Weighted Anderson clusters for the spin-3/2 Heisenberg ladder with unequal legs

Each cell n ∈ ℤ has spins aₙ and bₙ of length 3/2 (ħ = 1), and

H = Σₙ [aₙ·aₙ₊₁ + 2 bₙ·bₙ₊₁ − 1.5 aₙ·bₙ].

Bound the ground-state energy per cell, e, by sharing each coupling among its copies in a finite cluster, equally and then optimally.

Gaps and percentage ranges come from the printed, rounded bounds, and the ranges are rounded outwards (lower ends down, upper ends up).

If the translates of K add up to H, then e is at least K's lowest level. All bounds are verified and rounded outwards. On the consecutive sites a₁, b₁, a₂, b₂ (written a₁…b₂), equal shares give

K = a₁·a₂ + 2 b₁·b₂ − (3/4) (a₁·b₁ + a₂·b₂).

For total spin 0, with a₁ + b₁ of length 0, 1, 2 or 3, the matrix is [[45/8, −15√3/4, 0, 0], [−15√3/4, 21/8, −6√15/5, 0], [0, −6√15/5, −27/8, −9√35/20], [0, 0, −9√35/20, −99/8]]. The lowest sectors of K begin at −13.232 for total spin 0 (4 multiplets), −12.441 for 1 (9), −10.906 for 2 (11) and −8.659 for 3 (10). So e ≥ −13.232.

On b₁…b₃, equal shares give

K = a₂·a₃ + b₁·b₂ + b₂·b₃ − (3/4) (a₂·b₂ + a₃·b₃).

The lowest sectors of K begin at −10.793 for total spin ½ (20 multiplets), −12.156 for 3/2 (34), −10.943 for 5/2 (36) and −9.167 for 7/2 (30). So e ≥ −12.156.

The lowest multiplet has ⟨b₁·b₂⟩ = −2.96 and ⟨b₂·b₃⟩ = −2.88; ⟨a₂·b₂⟩ = 2.01 and ⟨a₃·b₃⟩ = 2.10. To first order, moving part of a positive coupling to a copy with a higher mean, or of a negative coupling to a copy with a lower mean, raises the level. Optimizing and rounding gives

K = a₂·a₃ + b₁·b₂ + b₂·b₃ − 1.75 a₂·b₂ + 0.25 a₃·b₃.

The lowest sectors of K begin at −11.641 for total spin ½, −12.109 for 3/2, −10.848 for 5/2 and −9.043 for 7/2. So e ≥ −12.109.

Matrix-product states of bond dimension χ give e ≤ −10.768 (χ = 2), −11.145 (χ = 4), −11.260 (χ = 8), −11.294 (χ = 16), −11.305 (χ = 32) and −11.307 (χ = 48). For 5 of the 8 clusters tried, picked by their results, the table has the lower bound with equal shares, that level's total spin, and the bound with optimized shares. A gap is the distance to −11.307 as a fraction of |e| ≈ 11.307.

cluster | spins | states | equal shares | total spin | gap | optimized | gap | time
a₁…b₂ | 4 | 256 | −13.232 | 0 | 17% | −13.232 | 17% | 0.01 s
b₁…b₃ | 5 | 1024 | −12.156 | 3/2 | 7.5% | −12.109 | 7.1% | 0.04 s
a₁…b₃ | 6 | 4096 | −11.766 | 3 | 4.1% | −11.676 | 3.3% | 0.09 s
b₁…a₄ | 6 | 4096 | −12.044 | 0 | 6.5% | −12.018 | 6.3% | 0.07 s
b₁…b₄ | 7 | 16384 | −11.774 | 3/2 | 4.1% | −11.630 | 2.9% | 0.3 s

So −11.630 ≤ e ≤ −11.307. The lower bound comes from the row b₁…b₄, whose shares are listed below. The cluster b₁…a₄, which cuts a₁·a₂, b₀·b₁, a₁·b₁ on the left and a₄·a₅, b₃·b₄, a₄·b₄ on the right, leaves an optimized gap of 0.711, which is 1.9 times the 0.369 of a₁…b₃, which cuts a₀·a₁, b₀·b₁ on the left and a₃·a₄, b₃·b₄ on the right. On a₁…b₃ optimizing gains 0.090. With the rest kept equal, reweighting aₙ·aₙ₊₁ alone recovers under 0.1% of the unrounded gain; bₙ·bₙ₊₁ alone, under 0.1%; aₙ·bₙ alone, over 99.9%.

On b₁…b₄, the rounded shares below, listed from left to right, prove e ≥ −11.630. At the optimum, some state of the lowest level gives all copies of a term one mean. The means are uncertified.

term | copies' means at equal shares | new shares | common mean at the optimum | trial state
aₙ·aₙ₊₁ | −2.85, −2.87 | 0.48, 0.52 | −2.765 | −2.692
bₙ·bₙ₊₁ | −3.10, −2.59, −2.96 | 0.29, 1, 0.71 | −2.846 | −2.713
aₙ·bₙ | 2.08, 2.07, 2.15 | −0.08, −1.63, 0.21 | 2.116 | 2.126

The classical energy is −10.125, so fluctuations deepen it by 11.6 to 14.9%. Linear spin-wave theory gives −11.2445, above [−11.630, −11.307].

With coupling J on aₙ·bₙ, the cluster b₁…b₃ has these rounded best shares. The upper bounds use χ ≤ 16.

J | equal-share bound | shares of bₙ·bₙ₊₁ | aₙ·bₙ | e ≥ | e ≤
−0.375 | −10.066 | 1, 1 | −0.5, 0.125 | −10.043 | −9.009
−0.75 | −10.687 | 1, 1 | −1, 0.25 | −10.648 | −9.734
−2.25 | −13.730 | 1, 1 | −2.5, 0.25 | −13.684 | −12.910
−3 | −15.345 | 1, 1 | −3.25, 0.25 | −15.303 | −14.553